A two-electron CdSe quantum dot in a magnetic field

Two electrons move in a continuous plane with ħω₀ = 0.5 meV of parabolic confinement and a perpendicular field of 2 T. CdSe is modelled by one band with m* = 0.13, dielectric constant 9.5 and |g*| = 0.7, taking 1 hartree = 27211.4 meV and μ_B = 0.057884 meV/T as exact. Is the ground state a singlet or a triplet?

Bounds on ε, on energies and on the fields at which levels change order are rounded outwards (lower ones down, upper ones up). Percentages come from the printed bounds.

In meV, ½ħω_c = 0.057884 × 2/0.13 = 0.890523, ħω = √(0.5² + 0.890523²) = 1.02129, and the effective hartree is 27211.4 × 0.13/9.5² = 39.1965. So the relative motion is p² + r²/4 + λ/r with λ = √(39.1965/1.02129) = 6.19511. If λ/r raises its lowest level of angular momentum m by ε, the energy is 1.02129(2 + m + ε) − 0.890523m, less 0.7 × 0.057884 × 2 = 0.081038 for the triplets of odd m. Only m ≥ 0 can win.

In the free state, Bazley gives ε ≥ min(λ/⟨r⟩, 2), and first order ε ≤ λ⟨r⟩/(2m + 1). The tangent 1/r ≥ 3/2a − r²/2a³ leaves an oscillator.
m | ⟨r⟩ | Bazley | a | tangent | first order
0 | √(π/2) | 2.000 | 2.4 | 3.8719 + 1(√0.1037 − 1), so 3.193 | 7.765
1 | (3/2)√(π/2) | 2.000 | 2.6 | 3.5741 + 2(√0.2950 − 1), so 2.660 | 3.883
2 | (15/8)√(π/2) | 2.000 | 2.9 | 3.2044 + 3(√0.4920 − 1), so 2.308 | 2.912
3 | (35/16)√(π/2) | 2.000 | 3.2 | 2.9040 + 4(√0.6219 − 1), so 2.058 | 2.427
4 | (315/128)√(π/2) | 2.000 | 3.5 | 2.6550 + 5(√0.7110 − 1), so 1.871 | 2.124
5 | (693/256)√(π/2) | 1.825 | 3.7 | 2.5115 + 6(√0.7554 − 1), so 1.726 | 1.911
6 | (3003/1024)√(π/2) | 1.685 | 4 | 2.3232 + 7(√0.8064 − 1), so 1.609 | 1.752
7 | (6435/2048)√(π/2) | 1.573 | 4.2 | 2.2125 + 8(√0.8328 − 1), so 1.513 | 1.627
8 | (109395/32768)√(π/2) | 1.480 | 4.4 | 2.1120 + 9(√0.8545 − 1), so 1.431 | 1.525

Now let f be that state times n powers of r. Rayleigh–Ritz gives upper bounds, and the inner projection λ/r ≥ λ|g⟩⟨g|r|g⟩⁻¹⟨g|, on the functions g = (free Hamiltonian − energy)f, gives lower ones.
m | at λ = 0 | simple bounds | n = 8
0 | 2.043 | [5.303, 9.973] | [5.99429, 5.99430]
1 | 2.092 | [4.808, 6.058] | [5.22867, 5.22868]
2 | 2.304 | [4.661, 5.279] | [4.93208, 4.93209]
3 | 2.354 | [4.455, 4.833] | [4.64522, 4.64523]
4 | 2.566 | [4.608, 4.735] | [4.61787, 4.61788]
5 | 2.615 | [4.479, 4.568] | [4.48795, 4.48796]
6 | 2.827 | [4.548, 4.617] | [4.55901, 4.55902]
7 | 2.877 | [4.483, 4.539] | [4.49490, 4.49491]
8 | 3.089 | [4.600, 4.647] | [4.61228, 4.61229]
The tangent at a = 4.6 puts m = 9 above 4.529 even with the Zeeman term, and rises by about 0.064 for each further m. So the ground state is the m = 5 triplet, with the m = 6 singlet 0.07105 to 0.07107 meV higher. Of the listed m, the simple bounds would leave m = 3, 5 and 7 open.

The first five m have these energies at other fields, where a higher m may lie lower.
B (T) | ħω | λ | m = 0 | m = 1 | m = 2 | m = 3 | m = 4
0 | √(0.25 + 0²) = 0.5000 | 8.854 | [3.475, 3.476] | [3.554, 3.555] | [3.763, 3.764] | [4.057, 4.058] | [4.405, 4.406]
0.5 | √(0.25 + 0.2226²) = 0.5473 | 8.463 | [3.721, 3.722] | [3.567, 3.568] | [3.599, 3.600] | [3.684, 3.685] | [3.868, 3.869]
1 | √(0.25 + 0.44526²) = 0.66952 | 7.651 | [4.337, 4.338] | [3.968, 3.969] | [3.865, 3.866] | [3.796, 3.797] | [3.878, 3.879]
3 | √(0.25 + 1.3358²) = 1.4263 | 5.242 | [7.765, 7.766] | [6.630, 6.631] | [6.190, 6.191] | [5.740, 5.741] | [5.659, 5.660]
4 | √(0.25 + 1.781²) = 1.850 | 4.603 | [9.516, 9.517] | [8.030, 8.031] | [7.474, 7.475] | [6.885, 6.886] | [6.774, 6.775]
6 | √(0.25 + 2.672²) = 2.718 | 3.798 | [12.895, 12.896] | [10.745, 10.746] | [10.003, 10.004] | [9.177, 9.178] | [9.037, 9.038]

These selected pairs of levels provably change order:
m | n | between (T) | width/upper end | time
0 and 1 | 2 | not resolved | – | –
0 and 1 | 3 | not resolved | – | –
0 and 1 | 4 | 0.1589 and 0.1675 | 5.1% | 0.31 s
0 and 1 | 6 | 0.16428 and 0.16429 | 0.0061% | 0.18 s
1 and 3 | 8 | 0.68657 and 0.68658 | 0.0015% | 0.27 s
1 and 2 | 8 | 0.60742 and 0.60743 | 0.0016% | 0.32 s